Bose–Bose mixture on the diamond chain at filling 1/2 + 1/2

Each site of the infinite diamond chain (each hub A is linked to the next through two B sites, which share a rung) holds any number of bosons a and b, with n = n_a + n_b. An A site (1/3 of all) has 4 side bonds, and a B site has 2 side bonds and 1 rung bond.
H = −Σ_side K_ij − ½ Σ_rung K_ij + Σ u_i, with K_ij = a_i†a_j + ¼b_i†b_j + h.c. and u = 2n_a(n_a − 1) + 4n_b(n_b − 1) + 2n_a n_b.
Bound e, the lowest energy per site at mean density ⟨n_a⟩ = 1/2 and ⟨n_b⟩ = 1/2.

Bounds and percentage ranges are rounded outwards (lower ends down, upper ends up). Gaps and other percentages come from the printed numbers.

Anderson's bound writes H as a sum of overlapping cluster Hamiltonians h, each at least its lowest level. A chemical potential handles the density: replacing u by v = u + 0.49n_a − 1.03n_b shifts e by −0.27. Each h conserves N = Σ n, so small N can be diagonalized (levels at or near the minimum are rounded down, to certified floors). For the tail of large N, h is bounded by a sum of one-site floors, since K_ij ≤ κ_i + κ_j with κ = n_a + ¼n_b, and minimizing over the composition gives u ≥ (7/4)n² − 2n_a − 4n_b. Of the coefficients of n_a and n_b, the lower is used for n.
A side bond, from A to B, has h = −K₁₂ + ¼v₁ + 0.4v₂. On |0, ab⟩, |b, a⟩, |a, b⟩, |ab, 0⟩ it is [0.584, −1/4, −1, 0; −1/4, −0.0615, 0, −1; −1, 0, −0.2895, −1/4; 0, −1, −1/4, 0.365]. For N = 0…5 the lowest levels, with their (N_a, N_b), are 0, −0.841 (1, 0), −1.1521 (2, 0), −1.15 (2, 1), −0.662 (2, 2), 0.241 (3, 2). For whole n the floor is 0.4375n² − 1.5075n ≥ 1.3n − 4.485 on A and 0.7n² − 2.262n ≥ 1.3n − 4.386 on B, so h ≥ 1.3N − 8.871, which is at least −1.071 from N = 6 on.
A rung bond has h = −½K₁₂ + 0.2(v₁ + v₂). On |a, b⟩, |ab, 0⟩ (symmetrized) it is [−0.108, −5/8; −5/8, 0.292]. For N = 0…5 the lowest levels, with their (N_a, N_b), are 0, −0.402 (1, 0), −0.5643 (1, 1), −0.454 (1, 2), −0.133 (2, 2), 0.58 (3, 2). For whole n the floor is 0.35n² − 1.131n ≥ 0.7n − 2.343 on each end, so h ≥ 0.7N − 4.686, which is at least −0.486 from N = 6 on.
So e ≥ 0.27 + 4/3 × (−1.1521) + 1/3 × (−0.5643) ≥ −1.455.

For the star of bonds around an A site, let h be 0.84u + 0.9n_a − 0.61n_b at the centre, plus the mean of 1.34u + 1.56n_a − 0.84n_b − 3.36K over its 4 side neighbours. For N = 0…7 the lowest levels, with their (N_a, N_b), are 0, −1.054 (1, 0), −1.653 (2, 0), −1.984 (2, 1), −2.1266 (3, 1), −2.125 (3, 2), −1.975 (3, 3), −1.661 (3, 4), and none is below −1.078 from there to N = 14. For whole n the floor is 1.47n² − 4.81n ≥ 2.1n − 7.94 on the centre and 0.58625n² − 1.76n ≥ 2.1n − 6.30375 on each of 4 tips, so h ≥ 2.1N − 33.155, which is at least −1.655 from N = 15 on.
For the star of bonds around a B site, let h be 0.23u + 0.22n_a − 0.18n_b at the centre, plus the mean of 0.08u + 0.09n_a − 0.03n_b − 0.32K over its 2 side neighbours, plus 0.1u + 0.08n_a − 0.07n_b − 0.25K for its rung neighbour. For N = 0…7 the lowest levels, with their (N_a, N_b), are 0, −0.221 (0, 1), −0.329 (1, 1), −0.381 (2, 1), −0.3826 (2, 2), −0.348 (3, 2), −0.28 (3, 3), −0.156 (4, 3), and none is below 0.019 from there to N = 12. For whole n the floor is 0.4025n² − 1.2425n ≥ 0.345n − 1.565 on the centre, 0.07n² − 0.215n ≥ 0.345n − 1.12 on each of 2 tips and 0.175n² − 0.5325n ≥ 0.345n − 1.0575 on one tip, so h ≥ 0.345N − 4.8625, which is at least −0.3775 from N = 13 on.
The stars add up to H with u replaced by u + 1.08n_a − 0.67n_b, so e ≥ −0.205 + 1/3 × (−2.1266) + 2/3 × (−0.3826) ≥ −1.169.

Trial states bound e from above. The best Gutzwiller product of one-site states that was found has probabilities P(0), P(1), … ≈ 0.226, 0.539, 0.211, 0.023, 0.001, <0.001, … with |⟨a⟩| = 0.75 and |⟨b⟩| = 0.53 on A, and 0.213, 0.604, 0.172, 0.011, <0.001, … with |⟨a⟩| = 0.63 and |⟨b⟩| = 0.52 on B. From its unrounded amplitudes, on-site energy 0.60454 and hopping −1.59451 give e ≤ −0.989. Products of clusters of 2 sites, holding 1/4 of the side bonds and 1/2 of the rung bonds, give −1.002. Matrix-product states of bond dimension 2, 4 and 8 give −1.046, −1.065 and −1.074.

In the table, a cluster's bonds first have equal weights within a class, each with its share of its ends. Then each u, n_a, n_b and bond gets its own weight. The chemical potential is optimized for every entry. Sectors up to the listed N (lower for a row's smaller clusters) are certified one by one, on symmetric states, which hold the lowest level by Perron–Frobenius. An asterisk means that the tail's floor is reached, so a higher N could do better. Gaps from the reweighted bounds to −1.074 are relative to T = 1.63, the size of the hopping energy in the matrix-product state.
clusters | sites | N ≤ | states in the largest sector | e ≥ (equal) | e ≥ (reweighted) | gap | seconds
bonds | 2, 2 | 18 | 100 | −1.453 | −1.448 | 23% | 3
pairs of adjacent bonds of one class + rung bonds | 3, 3, 2 | 10 | 225 | −1.293 | −1.270 | 12% | 3
triangles | 3 | 10 | 225 | −1.265 | −1.265 | 12% | 0.7
two triangles on one bond | 4 | 12 | 1896 | −1.196 | −1.196 | 7.5% | 3
stars | 5, 4 | 15 | 8579 | −1.178* | −1.168* | 5.8% | 17

For the stars, leaving the weights of n, of u or of the bonds unoptimized gives −1.177, −1.173 or −1.172. With all weights free, also making equivalent sites agree on every P(n) up to n = 4 gives −1.165. Thus −1.165 ≤ e ≤ −1.074, and the Gutzwiller bound is too high by 5.2% to 11% of T.

With the hopping scaled by s, using reweighted triangles:
s | e ≥ | Gutzwiller e ≤
1/4 | −0.130 | −0.008
1/2 | −0.449 | −0.251
3/4 | −0.843 | −0.602
5/4 | −1.703 | −1.396
3/2 | −2.149 | −1.814
2 | −3.057 | −2.675
As e is concave in s, the true hopping energy at s = 1 is at least (−3.057 + 1.074)/1 = −1.983 and at most (−1.074 + 0.13)/0.75 < −1.258.